A moment hierarchy for Cr₈Ni₄ as a square cupola

Sites 1…8 are Cr³⁺ (s = 3/2); sites 9, 10, 11, 12 are Ni²⁺ (s = 1). H = Σ J Sᵢ·Sⱼ over 20 bonds (model values, cm⁻¹):
J = 16 on 1–2, 1–8, 2–3, 3–4, 4–5, 5–6, 6–7, 7–8
J = 12 on 9–10, 9–12, 10–11, 11–12
J = −4 on 1–9, 2–9, 3–10, 4–10, 5–11, 6–11, 7–12, 8–12
It has 5,308,416 states and 8 site symmetries. Enclose its ground-state energy E₀.

Bounds are rounded outwards (lower ones down, upper ones up). Gaps and percentages come from the printed bounds.

Luttinger–Tisza. As a matrix, J + diag(μ) ⪰ 0 for μ = 32 on {1…8} and 25 on {9,10,11,12}. Then H + ½Σ μSᵢ² is a sum of squares, and E₀ ≥ −½Σ μ s(s+1) = −½(8×32×3.75 + 4×25×2) ≥ −580.00. With s² instead, unentangled states have ⟨H⟩ ≥ −338.00.

Or split H into solvable pieces and their symmetry images, and add up the minima. S(A) sums the spins on the sites A:
  12 S(9,11)·S(10,12) ≥ −12×2×(2 + 1) = −72
  8 S₁·S(2,8) ≥ −8×(3/2)×(3 + 1) = −48 [8 images]
  −4 S₁·S₉ ≥ −4×(3/2)×1 = −6; likewise S₂·S₉, S₃·S₁₀, S₄·S₁₀, S₅·S₁₁, S₆·S₁₁, S₇·S₁₂ and S₈·S₁₂
Pairs in several pieces get their full J: 2×8 = 16 on 1–2, 1–8 (and pairs equivalent by symmetry). So E₀ ≥ −72 − 8×48 − 8×6 = −504. Luttinger–Tisza's optimum would make 12 S(9,11)·S(10,12) ≈ −96, below its minimum.

From above, couple spins of sizes a and b to c (a ⊗ b → c), step by step. In a coupled state Sᵢ acts as gᵢS(A) (projection theorem), with g = 1 at first. Joining A to B adds the energy K times the product S(A)·S(B), where K = Σ J gᵢgⱼ over the bonds between them:
  Align S(1,7) to 3: g = 1/2.
  Align S(4,6) to 3: g = 1/2.
  Align S(9,11) to 2: g = 1/2.
  Align S(10,12) to 2: g = 1/2.
  S(4,6) with S₅, 3 ⊗ 3/2 → 3/2: product (3.75 − 12 − 3.75)/2 = −6, K = 2×16×(1/2) = 16, energy −96; g scales by (12 − 6)/3.75 = 8/5 and −3/5.
  S(9,11) with S(10,12), 2 ⊗ 2 → 0: product (0 − 6 − 6)/2 = −6, K = 4×12×(1/2)×(1/2) = 12, energy −72.
  S₂ with S(4,5,6), 3/2 ⊗ 3/2 → 3: product (12 − 3.75 − 3.75)/2 = 2.25, K = 0, energy 0; g scales by 1/2 and 1/2.
  S(2,4,5,6) with S₃, 3 ⊗ 3/2 → 3/2: product (3.75 − 12 − 3.75)/2 = −6, K = 16×(1/2) + 16×(2/5) = 14.4, energy −86.4; g scales by (12 − 6)/3.75 = 8/5 and −3/5.
  S(1,7) with S(2…6), 3 ⊗ 3/2 → 3/2: product (3.75 − 12 − 3.75)/2 = −6, K = 16×(1/2)×(4/5) + 16×(1/2)×(16/25) = 11.52, energy −69.12; g scales by (12 − 6)/3.75 = 8/5 and −3/5.
  S(1…7) with S₈, 3/2 ⊗ 3/2 → 0: product (0 − 3.75 − 3.75)/2 = −3.75, K = 2×16×(4/5) = 25.6, energy −96.
So E₀ ≤ −2×96 − 72 − 86.4 − 69.12 = −419.52, with S = 0.

Matrix-product states of spin 0 keeping 10, 30, 100 and 300 multiplets (3 s) certify E₀ ≤ −433.66, −439.73, −440.43 and −440.43. From below, minimize ⟨H⟩ over moments that obey ⟨O†O⟩ ≥ 0 for O in a growing span of operators, and two commutator conditions that any ground state meets. Quadratics are Sᵢ·Sⱼ, Sᵢ×Sⱼ and the symmetric traceless tensors SᵢᵃSⱼᵇ (also with i = j). Gaps are relative to the best trial energy, −440.43:
  the identity and the 12 spins, which is Luttinger–Tisza with the best μ (12 moments, <0.1 s): E₀ ≥ −580.00, gap 32%
  + quadratics on the 20 bonds (123 moments, <0.1 s): E₀ ≥ −447.32, gap 1.6%
  + quadratics on 46 pairs within distance 2 (296 moments, 0.3 s): E₀ ≥ −445.75, gap 1.2%
  + quadratics on all 66 pairs (321 moments, 0.4 s): E₀ ≥ −443.57, gap 0.71%
  + ⟨[H, Sᵢ·Sⱼ×Sₖ]⟩ = 0 (321 moments, 0.4 s): E₀ ≥ −443.39, gap 0.67%
  + ⟨[O†, [H, O]]⟩ ≥ 0 (321 moments, 1 s): E₀ ≥ −442.52, gap 0.47%
  + Sᵢ(Sⱼ·Sₖ) and Sᵢ·Sⱼ×Sₖ on connected sites (1601 moments, 5 s): E₀ ≥ −440.94, gap 0.12%
So −36.745 ≤ E₀/12 ≤ −36.702. Entanglement gains at least −338 + 440.43 = 102.43 cm⁻¹, and the enclosure's width, 0.51, is 0.50% of that.

The quadratics gain 136.43 in reaching −443.57. That bound falls to −449.98 (5% of the gain lost) without Sᵢ·Sⱼ, falls to −513.30 (51% of the gain lost) without Sᵢ×Sⱼ and falls to −443.85 (under 1% of the gain lost) without the tensors.

Uncertified mean ⟨Sᵢ·Sⱼ⟩ in the last relaxation (trial state in brackets), for 52 of the 66 pairs:
  distance 1: −2.84 (−2.84) on 4 pairs like 1–2, −2.88 (−2.87) on 4 pairs like 1–8, 0.10 (0.10) on 8 pairs like 1–9, −1.49 (−1.49) on 4 pairs like 9–10
  distance 2: 1.94 (1.95) on 8 pairs like 1–3, −0.07 (−0.07) on 8 pairs like 1–10, −0.11 (−0.10) on 8 pairs like 1–12
  distance 3: −1.79 (−1.81) on 4 pairs like 1–4
  distance 4: 1.67 (1.69) on 4 pairs like 1–5
The pieces' gap of 14% arises as the trial state's unrounded correlations give 12 S(9,11)·S(10,12) ≈ −71.69 against −72, 8 S₁·S(2,8) ≈ −45.7 against −48 and −4 S₁·S₉ ≈ −0.4 against −6.

With ⟨H⟩ at most the trial energy, quadratics and commutators certify that in any ground state ⟨Sᵢ·Sⱼ⟩, averaged over the 8 pairs like 1–9, is in [0.04, 0.19], out of [−2.5, 1.5]. Likewise S(S+1) ≤ 1.1, so the total spin is 0.